Delsarte–Yudin bounds for 74 quaternionic lines on ℍP³ with the Riesz repulsion 1/r^(3/2)

N = 74 lines in quaternionic 4-space act as classical particles. Unit vectors x and y have the distance r = √(1 − |⟨x,y⟩|²). The energy E sums 1/r^(3/2) over all 2701 pairs, and E₀ is its minimum.

Bounds are rounded outwards (lower ones down, upper ones up). Gaps come from the printed bounds.

With t = |⟨x,y⟩|², a pair has f(t) = 1/(1 − t)^(3/4). The zonal polynomials of ℍP³ are P₁ = (4t − 1)/3, P₂ = (15t² − 9t + 1)/7, P₃ = (55t³ − 55t² + 15t − 1)/14, P₄ = (1001t⁴ − 1430t³ + 660t² − 110t + 5)/126, … By the addition theorem, each structure factor S_k = 1 + (1/37) Σ_pairs P_k(t) is a sum of squares. For h = Σ c_k P_k,
E = 2738 c₀ − 37 h(1) + Σ_pairs (f − h) + 37 Σ_(k≥1) c_k S_k,
so E₀ ≥ 2738 c₀ − 37 h(1) if h ≤ f and c₁, c₂, … ≥ 0.

Where should h touch f? The uniform moments are ⟨t^j⟩ = 1/4, 1/12, 1/30, … If S₁ to S_m vanished, a particle's 73 partners would have Σ t^j = 74⟨t^j⟩ − 1 = 35/2, 31/6, 22/15, … up to j = m. Rule m, the Gauss or Radau quadrature for these sums, puts w partners at each root t of a polynomial. As f's derivatives are nonnegative, its Hermite interpolant there is an h ≤ f. Each has c_k ≥ 0, and proves E₀ ≥ 37 Σ w f. The last column is the rule's own 1 + Σ w P_(m+1)(t), which no real configuration can make negative. All entries are calculated from the unrounded t and w.
m | polynomial | t (w) | f(t) | lower bound | S_(m+1)
1 | 146t − 35 | 0.240 (73) | 1.228 | 3317.3 | −2.1
2 | t(105t − 31) | 0 (13.73), 0.295 (59.27) | 1.000, 1.300 | 3359.10 | 0.23
At m = 3, 345t² − 81t − 5 has a root outside (0, 1). Rule 2 has S₄ = 1.9, S₅ = 0.50, S₆ = 1.2, S₇ = 0.93, S₈ = 1.1, and nothing negative up to k = 14, so by duality those degrees add nothing.

For an explicit h of degree 2, round the nodes to 0, 0.3, 0.3 (doubled where h is tangent). Calculated unrounded and shown to 5 decimals, f's divided differences are
order 0: 1, 1.3067, 1.3067
order 1: 1.02234, 1.40004
order 2: 1.25899
h = 1 + 1.02234t + 1.25899t(t − 0.3)
= 1 + 0.64464t + 1.25899t²
= 1.26608 + 1.05003 P₁ + 0.58753 P₂.
Here f − h = t(t − 0.3)² f⁽³⁾(ξ)/6 ≥ 0, h(1) = 2.90364 and E₀ ≥ 3359.0.

The best of 263 numerical descents has, numerically, 41 kinds of site, with t from 0.0002 to 0.426. Its verified energy gives 3359.10 ≤ E₀ ≤ 3362.40. Random positions average 3457.28, so the correlation energy (the amount that the upper bound saves) is 94.88. Relative to the correlation energy, the gap is 48% at degree 1 and 3.5% at 2.

Of the remaining gap of 3.30, Σ (f − h) supplies 93.5% (all shares are uncertified, and from unrounded values). Here the trial's pairs are assigned to the relaxed optimum's nearest shell in t:
r | partners, relaxed | partners, trial | share of gap
0.840 | 59.3 | 57.73 | 60.9%
1.000 | 13.7 | 15.27 | 32.6%
The S_k supply 6.5%. Forbidding P_k at degree 2 adds the last column to the relative gap. A 0 means zero within the solvers' tolerance.
k | c_k | relaxed S_k | trial S_k | share of gap | loss
1 | 1.05 | 0 | 0.00016 | 0.2% | 694%
2 | 0.580 | 0 | 0.0096 | 6.3% | 44%

No slack term can exceed the gap, so a ground state has every r ≥ 0.3 (by interval bounds on the last f − h; the trial's least is 0.758) and S₁ ≤ 3.30/(37c₁) ≤ 0.085.